A moment hierarchy for spins 3/2 on a polyhedron of 18 quadrilaterals and 2 hexagons

All 24 sites have spin s = 3/2. H = Σ J Sᵢ·Sⱼ over 42 bonds:
J = 1 on the path 1–2–…–24, 1–6, 1–8, 2–5, 3–8, 3–24, 4–23, 5–22, 6–11, 7–10, 9–12, 9–14, 11–16, 13–16, 14–19, 15–18, 17–20, 17–22, 19–24, 21–24
It has 2.8×10¹⁴ states and 24 site symmetries. Enclose its ground-state energy E₀.

Bounds are rounded outwards (lower ones down, upper ones up). Gaps and percentages come from the printed bounds.

Luttinger–Tisza. As a matrix, J + diag(μ) ⪰ 0 for μ = 3 on {1,2,4,7,10,12,13,15,18,20,21,23} and 4 on {3,5,6,8,9,11,14,16,17,19,22,24}. Then H + ½Σ μSᵢ² is a sum of squares, and E₀ ≥ −½Σ μ s(s+1) = −½(12×3×3.75 + 12×4×3.75) ≥ −157.50. With s² instead, unentangled states have ⟨H⟩ ≥ −94.50.

Or split H into solvable pieces and their symmetry images, and add up the minima. S(A) sums the spins on the sites A:
  0.5 S₃·S(2,4,8,24) ≥ −0.5×(3/2)×(6 + 1) = −5.25 [12 images]
  0.5 S₁·S(2,6,8) ≥ −0.5×(3/2)×(9/2 + 1) = −4.125 [12 images]
Pairs in several pieces get their full J: 2×0.5 = 1 on 1–2, 1–6, 3–8 (and pairs equivalent by symmetry). So E₀ ≥ −12×5.25 − 12×4.125 = −112.5. Luttinger–Tisza's optimum would make 0.5 S₃·S(2,4,8,24) ≈ −7.5, below its minimum.

Matrix-product states of spin 0 keeping 10, 30, 100 and 300 multiplets (31 s) certify E₀ ≤ −105.90, −107.09, −107.47 and −107.49. From below, minimize ⟨H⟩ over moments that obey ⟨O†O⟩ ≥ 0 for O in a growing span of operators, and two commutator conditions that any ground state meets. Quadratics are Sᵢ·Sⱼ, Sᵢ×Sⱼ and the symmetric traceless tensors SᵢᵃSⱼᵇ (also with i = j). Gaps are relative to the best trial energy, −107.49:
  the identity and the 24 spins, which is Luttinger–Tisza with the best μ (22 moments, <0.1 s): E₀ ≥ −157.50, gap 47%
  + quadratics on the 42 bonds (222 moments, 0.2 s): E₀ ≥ −109.07, gap 1.5%
  + quadratics on 114 pairs within distance 2 (866 moments, 2 s): E₀ ≥ −108.22, gap 0.68%
  + quadratics on all 276 pairs (1858 moments, 18 s): E₀ ≥ −107.87, gap 0.35%
  + ⟨[H, Sᵢ·Sⱼ×Sₖ]⟩ = 0 (1858 moments, 15 s): no gain at this precision
  + ⟨[O†, [H, O]]⟩ ≥ 0 (1858 moments, 34 s): E₀ ≥ −107.81, gap 0.30%
So −4.493 ≤ E₀/24 ≤ −4.478. Entanglement gains at least −94.5 + 107.49 = 12.99, and the enclosure's width, 0.32, is 2.5% of that.

The quadratics gain 49.63 in reaching −107.87. That bound falls to −111.80 (8% of the gain lost) without Sᵢ·Sⱼ, falls to −132.34 (49% of the gain lost) without Sᵢ×Sⱼ and barely changes without the tensors.

Uncertified mean ⟨Sᵢ·Sⱼ⟩ in the last relaxation (trial state in brackets), for 132 of the 276 pairs:
  distance 1: −2.72 (−2.70) on 6 pairs like 1–2, −2.59 (−2.59) on 24 pairs like 1–6, −2.44 (−2.43) on 12 pairs like 3–8
  distance 2: 2.12 (2.13) on 24 pairs like 1–3, 2.13 (2.13) on 6 pairs like 1–7, 1.98 (2.00) on 24 pairs like 1–9, 2.15 (2.15) on 6 pairs like 3–5
  distance 3: −2.04 (−2.05) on 12 pairs like 1–4
  distance 4: 1.82 (1.86) on 12 pairs like 1–13
  distance 5: −1.80 (−1.84) on 6 pairs like 1–18
The pieces' gap of 4.7% arises as the trial state's unrounded correlations give 0.5 S₃·S(2,4,8,24) ≈ −5.02 against −5.25 and 0.5 S₁·S(2,6,8) ≈ −3.94 against −4.125.

With ⟨H⟩ at most the trial energy, quadratics and commutators certify that in any ground state ⟨Sᵢ·Sⱼ⟩, averaged over the 12 pairs like 3–8, is in [−2.48, −2.38], below the unentangled limit −2.25. Likewise S(S+1) ≤ 2.3, so the total spin is at most 1. As no loop is frustrated, Lieb–Mattis does better, and gives exactly 0.